The lowest ²D level of Sc¹⁸⁺, by a homotopy in the repulsion

Sc¹⁸⁺ has three electrons around a clamped point nucleus of charge Z = 21. In the continuum, H = Σᵢ(pᵢ²/2 − 21/rᵢ) + Σᵢ<ⱼ 1/rᵢⱼ hartree. The sector ²D has spin 1/2, L = 2 and even parity, with multiplets at E₁ ≤ E₂ ≤ …. Enclose E₁, starting from the fact that E₄ and the levels below it are at least what they would be without repulsion.

Bounds on energies are rounded outwards (lower ones down, upper ones up), with the limit on Z rounded down. Gaps and distances come from the printed numbers.

In lengths 1/Z, H/Z² = H₀ + λV, where H₀ is hydrogenic, V is the repulsion and λ = 1/Z. As V ≥ 0, each level eₖ(λ) rises with λ, so a lower bound proved at one λ holds at all larger ones. Near λ = 0:
k | configuration | eₖ(0) | slope
1 | 1s²3d | −19/18 ≥ −1.05556 | 0.8468
2 | 1s²4d | −33/32 ≥ −1.03125 | 0.7498
3 | 1s²5d | −51/50 ≥ −1.02000 | 0.7049
4 | 1s²6d | −73/72 ≥ −1.01389 | 0.6805

Temple's inequality needs a lower bound on e₂ above the trial energy. To first order, e₁ passes e₂(0) at Z = 0.8468/0.02431 = 34.8. So we start higher, from ρ = e₄(0), and raise λ, if there's room, until the level beneath has nearly reached ρ. The Lehmann–Goerisch method, in ball arithmetic, then bounds all levels under ρ from below, and the best bound so far on the top one is the next ρ. The trial functions are sums of Gaussians exp(−Σ aᵢⱼ rᵢ·rⱼ) times (uₓ + iu_y)(vₓ + iv_y), with u and v linear in the rᵢ, projected on ²D.

1. λ = 0.00789, with ρ = −1.01389 ≤ e₄. First order would put e₃ at −1.0144. With 320 Gaussians (60 s) the Ritz values are −1.04889, −1.02535 and −1.01445, and the lower bounds −1.04891, −1.02537 and −1.01479. The top Ritz value is 0.00056 below ρ, and the new bound on e₃ is 0.00034 below that.
2. λ = 0.0216, with ρ = −1.01479 ≤ e₃. First order would put e₂ at −1.0151. With 280 Gaussians (35 s) the Ritz values are −1.03744 and −1.01518, and the lower bounds −1.03746 and −1.01603. The top Ritz value is 0.00039 below ρ, and the new bound on e₂ is 0.00085 below that.

So E₂ ≥ −1.01603Z² for every Z ≤ 46.2. The chain has kept 88% of the distance from e₂(0) to e₄(0). With this ρ, one vector of 240 Gaussians, reoptimized for each Z, gives the following, where gaps are relative to the upper bound's rise above e₁(0).
Z | e₁ ≤ | distance below ρ | e₁ ≥ | gap
21 (Sc¹⁸⁺) | −1.016088 | 0.000058 | −1.017780 | 4.3%
22 (Ti¹⁹⁺) | −1.017845 | 0.001815 | −1.017900 | 0.15%
23 (V²⁰⁺) | −1.019452 | 0.003422 | −1.019481 | 0.080%
25 (Mn²²⁺) | −1.022287 | 0.006257 | −1.022304 | 0.051%

For Z = 21, multiplying by 441 gives −448.841 ≤ E₁ ≤ −448.094 and E₂ − E₁ ≥ 0.025. The bare e₂(0) would have been 0.015 too low. No such chain can start above H₀'s continuum, which is no higher than −1 in this sector. To first order e₁ gets there at Z = 15.